Two-electron density-matrix bounds for triplet dibromocarbene (CBr₂), (14e, 10o)

The model geometry, chosen for the triplet, is C2v, with these bond lengths in Å: each C–Br 1.82. Angle: Br1–C–Br2 130°. H is the Coulomb Hamiltonian of 14 electrons in the 10 natural orbitals of a ³B₁ CASSCF/cc-pVDZ solution, with 31 inner orbitals (12 a₁, 4 a₂, 4 b₁, 11 b₂) kept full. This finite model is defined by its integrals in double precision, and its lower bounds say nothing about the continuum.

Orbitals (C2v labels; main atomic weights):
1 (a₂): nonbonding π; Br 4p 100%
2 (b₂): nonbonding; Br 4p 99%
3 (b₁): π(C–Br); Br 4p 87%, C 2p 13%
4 (a₁): in-plane π(C–Br); Br 4p 87%, C 2p 9%
5 (a₁): σ(C–Br); Br 4p 49%, C 2s 43%
6 (b₂): σ(C–Br); Br 4p 61%, C 2p 38%
7 (b₁): π*(C–Br); C 2p 86%, Br 4p 13%
8 (a₁): on C; C 2p 55%, C 2s 25%
9 (a₁): σ*(C–Br); Br 4p 44%, C 2p 27%
10 (b₂): σ*(C–Br); C 2p 52%, Br 4p 37%

The determinant Φ with occupations |2222221100⟩ and unpaired spins up lies at −5182.5253 hartree. E is H's lowest triplet eigenvalue, in millihartree (mEh) from there, and −E will be called the correlation energy. How closely does each positivity condition bound E, and what does it forbid?

Energy bounds are rounded outwards (lower ones down, upper ones up). The gaps and percentages that follow come from the printed numbers, and are rounded down where marked ≥.

⟨H⟩ is linear in the one- and two-electron density matrices (the moments), so its minimum under conditions that every state obeys is a lower bound, here certified in interval arithmetic. The minimizing moments are called the optimum. With annihilators a, occupations n = a†a and their total N, ⟨B†B⟩ ≥ 0 for any linear combination B of monomials aa (D), a†a† (Q) or a†a (G). For aaa (T1) or a†aa (T2), the three-electron terms cancel in ⟨B†B + BB†⟩ ≥ 0. With S_z = S = 1, the sum rules are ⟨X(N↑ − 8)⟩ = ⟨X(N↓ − 6)⟩ = ⟨XS₊⟩ = 0 for X = 1 or a†a. They fix 28 ↑↑, 48 ↑↓ and 15 ↓↓ electron pairs, and 1, 8 and 6 hole pairs. The 1,936 distinct moments fill blocks of these sizes.
operators | A₁ | A₂ | B₁ | B₂
D, Q, ΔS_z = 0 | 30 | 20 | 22 | 28
D, Q, ΔS_z = ±1 | 10 | 10 | 11 | 14
G, ΔS_z = 0 | 60 | 40 | 44 | 56
G, ΔS_z = ±1 | 30 | 20 | 22 | 28
T1, ΔS_z = ±1/2 | 114 | 111 | 108 | 117
T1, ΔS_z = ±3/2 | 26 | 34 | 30 | 30
T2, ΔS_z = ±1/2 | 382 | 343 | 344 | 381
T2, ΔS_z = ±3/2 | 114 | 111 | 108 | 117

H couples Φ by V = 136 mEh to a function with occupations |2222111111⟩ that lies Δ = 1550 above it, so those two alone reach about Δ/2 − √(V² + Δ²/4) = −12. Full CI (1,748 ³B₁ functions) gives a state Ψ with the leading weights |2222221100⟩ 0.951, |2222111111⟩ 0.0075, |2222021120⟩ 0.0043, |2222201102⟩ 0.0041, |2222121110⟩ 0.0039, |2212212101⟩ 0.0026 and occupations 1.997, 1.996, 1.993, 1.991, 1.971, 1.964, 1.009, 1.005, 0.042, 0.032. Ψ proves E ≤ −58.895 and is numerically exact, so a lower bound's gap to that is its own slack. Among cheaper upper bounds, CISD (160 functions) gives −56.1, CISDT (656 functions) gives −57.79 and CISDTQ (1,351 functions) gives −58.839, with excitations counted by orbital occupations.

In the ladder, Pauli caps each spin orbital at one electron. An eigenvalue is the least value of a condition's mean square over B with coefficients of norm 1, and the last column has those below −10⁻⁵ of the next two conditions, at each optimum.
conditions | E ≥ | gap | gap over −E | seconds | eigenvalues
D | −11400 | 11341.105 | 19256% | 1.9 | Q −5.8, G −42
D+Pauli | −8841 | 8782.105 | 14911% | 1.6 | Q −1.0, G −12
DQ | −304 | 245.105 | 416% | 2.1 | G −0.90, T1 −0.23
DG | −77.70 | 18.805 | 32% | 2.7 | Q −0.025, T1 −0.017
DQG | −65.75 | 6.855 | 12% | 3.0 | T1 −0.0044, T2 −0.0084
DQG+T1 | −62.80 | 3.905 | 6.6% | 5.8 | T2 −0.0037
DQG+T2 | −59.147 | 0.252 | 0.43% | 45 | –
DQG+T1+T2 | −59.147 | 0.252 | 0.43% | 49 | –

D alone lets orbital 6 [σ(C–Br)] hold 6.37 electrons, and Pauli closes 23% of the D gap.

The D+Pauli optimum violates Q, for example on orbital 1 [nonbonding π]. For B = a†₁↑a†₁↓, B†B = (1−n₁↑)(1−n₁↓) = 1 − n₁↑ − n₁↓ + n₁↑n₁↓ has the rounded mean 0.000 in Ψ, but −0.988 in that optimum. In all, Q closes 97% of the D+Pauli gap. Imposing this inequality alone gains next to nothing.

The DQ optimum violates G, for example on orbital 10 [σ*(C–Br)]. For B = a†₁₀↑a₁₀↓, B†B = (1−n₁₀↑)n₁₀↓ = n₁₀↓ − n₁₀↑n₁₀↓ has the mean 0.008 in Ψ, but −0.067 in that optimum. In all, G closes 97% of the DQ gap. Imposing this inequality alone gives E ≥ −302, or 0.8% of the gain from G.

The DG optimum violates Q, for example on orbitals 5 [σ(C–Br)] and 9 [σ*(C–Br)]. For B = a†₅↓a†₉↑, B†B = (1−n₅↓)(1−n₉↑) = 1 − n₅↓ − n₉↑ + n₅↓n₉↑ has the mean 0.007 in Ψ, but −0.006 in that optimum. In all, Q closes 64% of the DG gap. Imposing this inequality alone gives E ≥ −77.40, or 2.5% of the gain from Q. All of Q on these 2 orbitals gives E ≥ −76.55, or 9.6% of that gain.

The DQG optimum violates T1, for example on orbitals 6 [σ(C–Br)], 8 [on C] and 9, 10 [σ*(C–Br)]. Take B₁ = a₁₀↓a₉↓a₆↓ and B₂ = a₁₀↓a₈↓a₆↓ (braces are anticommutators).
rounded mean of | Ψ | DQG
{B₁†, B₁} = n₆↓n₉↓n₁₀↓ + (1−n₆↓)(1−n₉↓)(1−n₁₀↓) = 1 − n₆↓ − n₉↓ − n₁₀↓ + n₆↓n₉↓ + n₆↓n₁₀↓ + n₉↓n₁₀↓ | 0.0025 | −0.0001
{B₂†, B₂} = n₆↓n₈↓n₁₀↓ + (1−n₆↓)(1−n₈↓)(1−n₁₀↓) | 0.0054 | −0.0004
{B₁†, B₂} = [n₆↓n₁₀↓ − (1−n₆↓)(1−n₁₀↓)]a†₉↓a₈↓ = −(1 − n₆↓ − n₁₀↓)a†₉↓a₈↓ | 0.0021 | 0.0031
The last column's −0.0004 for B₂ is already impossible, and the cross term makes it worse. For B = B₁ − B₂, ⟨B†B + BB†⟩ = −0.0001 − 0.0004 − 2×0.0031 = −0.0067, against 0.0037 in Ψ. In all, T1 closes 43% of the DQG gap. Imposing this 2×2 block alone gives E ≥ −65.63, or 4.1% of the gain from T1. All of T1 on these 4 orbitals gives E ≥ −65.61, or 4.7% of that gain.

The DQG optimum violates T2, for example on orbitals 3 [π(C–Br)], 6 [σ(C–Br)], 7 [π*(C–Br)] and 10 [σ*(C–Br)]. Take B₁ = a†₆↑a₇↑a₃↓ and B₂ = a†₁₀↑a₇↓a₇↑.
rounded mean of | Ψ | DQG
{B₁†, B₁} = n₃↓(1−n₆↑)n₇↑ + (1−n₃↓)n₆↑(1−n₇↑) = n₆↑ − n₃↓n₆↑ + n₃↓n₇↑ − n₆↑n₇↑ | 0.0154 | 0.0175
{B₂†, B₂} = n₇↑n₇↓(1−n₁₀↑) + (1−n₇↑)(1−n₇↓)n₁₀↑ | 0.0069 | 0.0018
{B₁†, B₂} = −[n₇↑ + (1−n₇↑)]a†₃↓a†₁₀↑a₇↓a₆↑ = −a†₃↓a†₁₀↑a₇↓a₆↑ | −0.0058 | −0.0071
In the last column the cross term's size exceeds the Cauchy–Schwarz limit √(0.0175×0.0018) = 0.0056. For B = B₁ + 2B₂, ⟨B†B + BB†⟩ = 0.0175 + 4×0.0018 − 4×0.0071 = −0.0037, against 0.0198 in Ψ. In all, T2 closes 96% of the DQG gap. Imposing this 2×2 block alone gains next to nothing. All of T2 on these 4 orbitals gives E ≥ −65.68, or 1.1% of the gain from T2.

The DQG+T1 optimum violates T2, for example on orbitals 2 [nonbonding] and 7 [π*(C–Br)]. For B = a†₂↓a₇↓a₇↑, {B†, B} = (1−n₂↓)n₇↑n₇↓ + n₂↓(1−n₇↑)(1−n₇↓) = n₂↓ − n₂↓n₇↑ − n₂↓n₇↓ + n₇↑n₇↓ has the mean 0.0005 in Ψ, but −0.0006 in that optimum. In all, T2 closes 94% of the DQG+T1 gap. Imposing this inequality alone gains next to nothing. All of T2 on these 2 orbitals gains next to nothing.

The optima's moments, here and above, are uncertified. In this selection, n with no arrow counts both spins, and S is an orbital's spin.
rounded mean of | Ψ | DQG+T1+T2 | DQG+T1 | DQG | DQ
n₁ | 1.997 | 1.996 | 1.994 | 1.994 | 1.922
n₂ | 1.996 | 1.996 | 1.993 | 1.994 | 1.841
n₃ | 1.993 | 1.992 | 1.991 | 1.990 | 1.818
n₄ | 1.991 | 1.991 | 1.989 | 1.989 | 1.866
n₅ | 1.971 | 1.971 | 1.970 | 1.967 | 1.843
n₆ | 1.964 | 1.964 | 1.963 | 1.962 | 1.798
n₇ | 1.009 | 1.009 | 1.009 | 1.007 | 1.094
n₈ | 1.005 | 1.005 | 1.008 | 1.008 | 1.238
n₉ | 0.042 | 0.043 | 0.049 | 0.052 | 0.367
n₁₀ | 0.032 | 0.032 | 0.036 | 0.038 | 0.214
a†₉↑a†₉↓a₅↓a₅↑ | −0.066 | −0.066 | −0.073 | −0.080 | −0.186
a†₁₀↑a†₁₀↓a₆↓a₆↑ | −0.065 | −0.065 | −0.069 | −0.073 | −0.298
a†₉↑a†₉↓a₆↓a₆↑ | −0.043 | −0.043 | −0.041 | −0.043 | 0.026
S₇·S₈ | 0.242 | 0.242 | 0.240 | 0.239 | 0.137
S₆·S₁₀ | −0.007 | −0.007 | −0.008 | −0.008 | 0.001

So −59.147 ≤ E ≤ −58.895. CISD provably holds at least 56.1/65.75 ≥ 85.3% of the correlation energy by DQG, and 56.1/59.147 ≥ 94.8% by DQG+T1+T2.